A hexagon in the magnetic field B = 1.2

The vertices are (0, 0), (4, 0), (5, 4), (2, 5), (1, 5) and (0, 4). Bound the lowest eigenvalue λ₁ of the continuum (−i∇ − A)², with curl A = B and hard walls.

Bounds, including that on |A|, are rounded outwards (lower ones down, upper ones up). Percentages come from the printed bounds.

The flux is 1.2×21/2π = 4.01 quanta. Take A = B(−0.5y + 1.1, 0.5x − 1.2).

corner | A/B | squared
(0, 0) | (1.1, −1.2) | 2.65
(4, 0) | (1.1, 0.8) | 1.85
(5, 4) | (−0.9, 1.3) | 2.5
(2, 5) | (−1.4, −0.2) | 2
(1, 5) | (−1.4, −0.7) | 2.45
(0, 4) | (−0.9, −1.2) | 2.25

So |A| ≤ 1.63B, and by the triangle inequality no √λₙ moves faster than 1.63 per unit of B. If the bound so carried for level n exceeds Ritz value n − 1, Lehmann–Goerisch restores tight lower bounds below n. Each step thus spends at least one level. At B = 0, where Lehmann–Goerisch starts the chain from Liu's bound on a higher level, 0.91899 ≤ λ₁ ≤ 0.91901. Each row carries one bound to the next field, checks it against the Ritz value below it, and encloses λ₁ there.

at the old B | new B | carried bound | Ritz | λ₁
λ₃₀ ≥ 21.07 | 0.01 | (√21.07 − 0.0163)² ≥ 20.92 | λ₂₉ ≤ 20.40 | 0.9190 to 0.9191
λ₂₇ ≥ 19.44 | 0.02 | (√19.44 − 0.0163)² ≥ 19.29 | λ₂₆ ≤ 19.04 | 0.9191 to 0.9192
λ₂₆ ≥ 18.60 | 0.03 | (√18.60 − 0.0163)² ≥ 18.45 | λ₂₅ ≤ 18.17 | 0.9193 to 0.9194
λ₂₅ ≥ 17.82 | 0.04 | (√17.82 − 0.0163)² ≥ 17.68 | λ₂₄ ≤ 17.36 | 0.9195 to 0.9196
λ₂₄ ≥ 17.03 | 0.05 | (√17.03 − 0.0163)² ≥ 16.89 | λ₂₃ ≤ 16.70 | 0.9198 to 0.9199
λ₂₂ ≥ 15.81 | 0.06 | (√15.81 − 0.0163)² ≥ 15.68 | λ₂₁ ≤ 15.45 | 0.9202 to 0.9203
λ₂₁ ≥ 15.24 | 0.07 | (√15.24 − 0.0163)² ≥ 15.11 | λ₂₀ ≤ 14.96 | 0.9206 to 0.9207
λ₂₀ ≥ 14.74 | 0.08 | (√14.74 − 0.0163)² ≥ 14.61 | λ₁₉ ≤ 14.36 | 0.9211 to 0.9213
λ₁₉ ≥ 14.14 | 0.13 | (√14.14 − 0.0815)² ≥ 13.53 | λ₁₈ ≤ 13.32 | 0.9247 to 0.9248
λ₁₈ ≥ 13.22 | 0.17 | (√13.22 − 0.0652)² ≥ 12.75 | λ₁₇ ≤ 12.57 | 0.9288 to 0.9289
λ₁₇ ≥ 12.50 | 0.18 | (√12.50 − 0.0163)² ≥ 12.38 | λ₁₆ ≤ 12.15 | 0.9300 to 0.9301
λ₁₆ ≥ 12.06 | 0.24 | (√12.06 − 0.0978)² ≥ 11.39 | λ₁₅ ≤ 11.25 | 0.9386 to 0.9387
λ₁₅ ≥ 11.17 | 0.27 | (√11.17 − 0.0489)² ≥ 10.84 | λ₁₄ ≤ 10.77 | 0.9438 to 0.9439
λ₁₄ ≥ 10.68 | 0.31 | (√10.68 − 0.0652)² ≥ 10.25 | λ₁₃ ≤ 10.16 | 0.9517 to 0.9518
λ₁₃ ≥ 10.09 | 0.37 | (√10.09 − 0.0978)² ≥ 9.478 | λ₁₂ ≤ 9.381 | 0.9655 to 0.9656
λ₁₂ ≥ 9.333 | 0.45 | (√9.333 − 0.1304)² ≥ 8.553 | λ₁₁ ≤ 8.444 | 0.9876 to 0.9877
λ₁₁ ≥ 8.413 | 0.49 | (√8.413 − 0.0652)² ≥ 8.039 | λ₁₀ ≤ 7.968 | 1.000 to 1.001
λ₁₀ ≥ 7.939 | 0.57 | (√7.939 − 0.1304)² ≥ 7.221 | λ₉ ≤ 7.185 | 1.028 to 1.029
λ₉ ≥ 7.146 | 0.64 | (√7.146 − 0.1141)² ≥ 6.548 | λ₈ ≤ 6.497 | 1.056 to 1.057
λ₈ ≥ 6.459 | 0.7 | (√6.459 − 0.0978)² ≥ 5.971 | λ₇ ≤ 5.884 | 1.082 to 1.083
λ₇ ≥ 5.876 | 0.81 | (√5.876 − 0.1793)² ≥ 5.038 | λ₆ ≤ 4.968 | 1.135 to 1.136
λ₆ ≥ 4.962 | 0.9 | (√4.962 − 0.1467)² ≥ 4.329 | λ₅ ≤ 4.275 | 1.184 to 1.185
λ₅ ≥ 4.263 | 0.98 | (√4.263 − 0.1304)² ≥ 3.741 | λ₄ ≤ 3.658 | 1.231 to 1.232
λ₄ ≥ 3.654 | 1.14 | (√3.654 − 0.2608)² ≥ 2.724 | λ₃ ≤ 2.676 | 1.333 to 1.334
λ₃ ≥ 2.672 | 1.2 | (√2.672 − 0.0978)² ≥ 2.361 | λ₂ ≤ 1.848 | 1.37531 to 1.37534

After 25 steps with 611 quintic functions (6.7 s), 1.37531 ≤ λ₁ ≤ 1.37534, a width of 0.0066% of the magnetic shift, which is about 1.37534 − 0.91899 = 0.45635. Also 1.847 ≤ λ₂ ≤ 1.848. The Landau bound λ₁ ≥ B reaches 87% of λ₁, and the diamagnetic bound, which is the field-free 0.91899, reaches 67%. Uncertified, the field-free state has the position covariance C ≈ [0.663, 0.010; 0.010, 0.738], so its shift B² det C/tr C ≈ 0.503 in the best linear gauge is 1.10 times the true one.